Glauber dynamics of a lattice gas on the cubic lattice with a site on every edge

Every site of the cubic lattice with a site on every edge (each corner site has 6 neighbours; each edge site has 2 neighbours) has a particle (●) or none (○). A configuration's weight has a factor 1/4 per bond with both ends occupied, 1/4 per particle on corner sites and 2/3 per particle on edge sites. At rate 1 each site is redrawn given the rest. Bound the generator's least nonzero decay rate Δ, for all large periodic systems whose sides are multiples of 6 cells.

All bounds and ranges are rounded outwards (lower limits down, upper ones up). The percentage width comes from the printed bounds.

Dobrushin's bound. A one-site difference between two coupled copies heals at rate 1. It spreads to a neighbour no faster than its influence, the total variation by which it changes that neighbour's law. So Δ ≥ 1 − Σ influence. Throughout, outside neighbours are treated as independent, even if shared or adjacent, which only adds cases. A site's law, as one neighbour (the partner) changes, with one row for each value of its odds:
other neighbours | odds ●:○ without the partner | P(●) if the partner is ●, ○ | influence (decimals rounded up)
corner site:
●●●●● | 1:4096 | 1/16385, 1/4097 | 0.00019
●●●●○ | 1:1024 | 1/4097, 1/1025 | 0.00074
●●●○○ | 1:256 | 1/1025, 1/257 | 0.0030
●●○○○ | 1:64 | 1/257, 1/65 | 192/16705
●○○○○ | 1:16 | 1/65, 1/17 | 48/1105
○○○○○ | 1:4 | 1/17, 1/5 | 12/85
edge site:
● | 1:6 | 1/25, 1/7 | 18/175
○ | 2:3 | 1/7, 2/5 | 9/35
Here weighting corner and edge sites 7:3 multiplies each term by the neighbour's weight over the site's, and 1 − max((18/7)·9/35, (14/3)·12/85) gives Δ ≥ 83/245.

Pairs. Minus the generator is a sum H of projectors hₓ = 1 − (conditional average over site x), which commute unless adjacent, so H² ≥ H + Σ{h,h′} over bonds. Also {h,h′} ≥ −c(th + h′/t) for any t > 0, with c the two sites' maximal correlation given the rest. The largest distinct values:
their odds without each other | joint weights | c²
1:64, 1:6 | [[1,24], [256,1536]] | 4608²/(25·1792·257·1560) = 0.00118
1:64, 2:3 | [[1,6], [256,384]] | 1152²/(7·640·257·390) = 0.00296
1:16, 1:6 | [[1,24], [64,384]] | 1152²/(25·448·65·408) = 0.00447
1:16, 2:3 | [[1,6], [64,96]] | 288²/(7·160·65·102) = 0.0112
1:4, 1:6 | [[1,24], [16,96]] | 288²/(25·112·17·120) = 0.0145
1:4, 2:3 | [[1,6], [16,24]] | 72²/(7·40·17·30) = 0.0363
So c ≤ 0.1906. Then weighting corner and edge sites 7:4 multiplies each term by the neighbour's weight over the site's, and 1 − max((24/7)·0.1906, (7/2)·0.1906) gives Δ ≥ 0.3329.

The coefficient of h may depend on the other sites, which h leaves alone. An exact check shows {h,h′} + ah + a′h′ ≥ 0 with these a, listed by the site's odds without its partner, for partner ●, ○:
corner site: 1:4096 → −0.01, 0.01; 1:1024 → 0.11, 0; 1:256 → 0.13, 0; 1:64 → 0.18, 0; 1:16 → 0.26, 0.02; 1:4 → 0.46, 0.09
edge site: 1:6 → 0.26, 0.22; 2:3 → 0.3, 0.26
Over its bonds, a site's a add up, in some of the tightest cases, to 3·0 + 3·0.18 = 0.54 amid ●●●○○○ (corner); 4·0 + 2·0.26 = 0.52 amid ●●○○○○ (corner); 5·0.02 + 0.46 = 0.56 amid ●○○○○○ (corner); 6·0.09 = 0.54 amid ○○○○○○ (corner); 2·0.26 = 0.52 amid ●● (edge); 0.22 + 0.3 = 0.52 amid ●○ (edge); 2·0.26 = 0.52 amid ○○ (edge). The largest possible sum is 0.56, so Δ ≥ 0.44.

Clusters. A semidefinite program shares the products in H² among the bonds and the connected sets of k sites, so that each set's Σb{h,h′} + Σah is ≥ 0 for every boundary. Then Δ ≥ 1 − Σa, summed over the sets that contain a site.
k | shapes | boundary cases | Δ ≥ (each a constant) | Δ ≥ (each a depends on the neighbours) | unknowns in the latter | seconds
2 | 1 | 12 | 0.339 | 0.487 | 16 | 0.03
3 | 2 | 48 | 0.431 | 0.539 | 54 | 0.1
4 | 2 | 88 | 0.507 | 0.577 | 84 | 0.7
5 | 4 | 259 | 0.568 | 0.610 | 158 | 15
Without the positive products of non-neighbours, k = 5 gives 0.511.

Upper bound. Δ ≤ ⟨H²⟩/⟨H⟩ for any test function. Take Σεₓuₓ, with u = 1, 0 on ●, ○ and ε alternating in sign, of size 4:1 on corner and edge sites. With dₓ = hₓuₓ, the ratio is 1 + 2Σ_bonds Re(ε*ε′)⟨dd′⟩/Σ_sites |ε|²⟨d²⟩. Each average lies between its extremes over all boundary conditions of a surrounding patch:
patch | ⟨d²⟩ corner | ⟨d²⟩ edge | ⟨dd′⟩ | Δ ≤
8 sites (0.02 s) | 0.0255 to 0.0789 | 0.211 to 0.237 | 0.006 to 0.0197 | 0.855
10 sites (0.02 s) | 0.0255 to 0.0555 | 0.214 to 0.237 | 0.0061 to 0.0196 | 0.817
14 sites (0.04 s) | 0.0255 to 0.0319 | 0.22 to 0.234 | 0.0062 to 0.0163 | 0.755
20 sites (0.5 s) | 0.0257 to 0.0313 | 0.228 to 0.234 | 0.00636 to 0.00781 | 0.747
Per cell, the last is 1 + (−48·0.00636)/(16·0.0313 + 3·0.234). So 0.610 ≤ Δ ≤ 0.747, a width of 18% of the upper bound.